A random-field ferromagnet on the honeycomb lattice, repeating every 18 sites

The infinite honeycomb lattice consists of the integer points (x, y) with x − y not divisible by 3, with metric R² = x² + xy + y². Spins σ = ±1 have H = −Σ J σσ′ − Σ η σ, with bonds on the pairs at R² = 1. The couplings have periods (3,3) and (−3,6). A cell's sites are a (1,0), b (0,1), c (2,1), d (0,2), e (1,2), f (3,2), g (−1,3), h (1,3), i (2,3), j (−1,4), k (0,4), l (2,4), m (−2,5), n (0,5), o (1,5), p (−1,6), q (1,6), r (0,7). Two letters name a bond, which may cross into the next cell. Unless listed, J = 1 and η = 0.

Sample 1: η = −1 on o, p; η = 1 on g, j, n, q; η = −2 on f; η = 2 on e; η = −3 on a, l, r; η = 3 on d.
Sample 2: η = −1 on k, o; η = 1 on l; η = −2 on a, d, j, m, q; η = 2 on p; η = 3 on b, e, i.
Sample 3: η = −1 on d; η = −2 on b, g, h, k, n, q; η = 2 on m; η = −3 on c, f, p, r; η = 3 on i, j, l.
Sample 4: η = −1 on c, i, n; η = −2 on q; η = 2 on m; η = −3 on a, e, j, o; η = 3 on f.

Bound each sample's ground-state energy per cell, E₀, over all configurations of the infinite lattice.

Per cell, E = −S + 2W, where S is the sum of the strengths |J| and |η|, and W is that sum over the broken (positive) terms. A path of bonds between opposite fields, written [a…b], must break a bond or an end's field. If such paths are weighted so that those through each term add to at most its strength, their total weight is at most W. Those tried here repeat no letter and have at most 6 terms.

Sample 1 has S = 49. Its shortest candidates have 3 terms ([no], [np], [oq], [qr]), and the best weights give W ≥ 2. Breaking n, q in every cell (a single letter is a field) would pay for these, but gives [amj] no break. Allowing up to 4, 5 terms (16, 44 candidates) gives 6, 8.
The certificate puts weight 1 on [no], [dbl], [ecr], [loq], [amjg], [dgqr], [ehif], [jknp]. So E₀ ≥ −49 + 2·8 = −33.
Setting σ = +1 only on d, e, g, h, j, k breaks bd, ce, gq, hi, jm, kn, n, q, so W = 8 and E₀ = −33. The shortest paths proved 25% of W. A ground state can break terms with spare strength only at zero density, and here these are ab, ap, cp, de, fm, fr, hk, il, a, d, f, l, r.

Sample 2 has S = 51. Its shortest candidates have 3 terms ([ab], [ap], [bd], [de], [lo]), and the best weights give W ≥ 5. Breaking ab, ap, bd, de, lo in every cell would pay for these, but gives [ehk] no break. Allowing up to 4, 5 terms (17, 45 candidates) gives 8, 9.
The certificate puts weight 1 on [ab], [ap], [bd], [de], [lo], [ifm], [ihk], [ecrq], [jknp]. So E₀ ≥ −51 + 2·9 = −33.
Setting σ = +1 only on b, e, h, i, l breaks ab, bd, ce, de, fi, hk, lo, p, so W = 9 and E₀ = −33. The shortest paths proved 56% of W. Strength is spare on am, bl, cp, dg, eh, fr, gj, gq, il, jm, no, oq, b, e, i, j, m, q.

Sample 3 has S = 63. Its shortest candidates have 3 terms ([bl], [fi], [fm], [gj], [hi], [jk]), and the best weights give W ≥ 6. Breaking bl, fi, fm, gj, hi, jk in every cell would pay for these, but gives [bam] no break. Allowing up to 4 terms (24 candidates) gives 8.
The certificate puts weight 1 on [bl], [fi], [fm], [gj], [hi], [jk], [lon], [map]. So E₀ ≥ −63 + 2·8 = −47.
Setting σ = +1 only on i, j, l, m breaks am, bl, fi, fm, gj, hi, jk, lo, so W = 8 and E₀ = −47. The shortest paths proved 75% of W.

Sample 4 has S = 49. Its shortest candidates have 3 terms ([am], [fi], [jm]), and the best weights give W ≥ 3. Breaking am, fi, jm in every cell would pay for these, but gives [crf] no break. Allowing up to 4 terms (8 candidates) gives 4.
The certificate puts weight 1 on [am], [fi], [jm], [frq]. So E₀ ≥ −49 + 2·4 = −41.
Setting σ = +1 only on f, m breaks am, fi, fr, jm, so W = 4 and E₀ = −41. The shortest paths proved 75% of W.

All this took 0.08 s.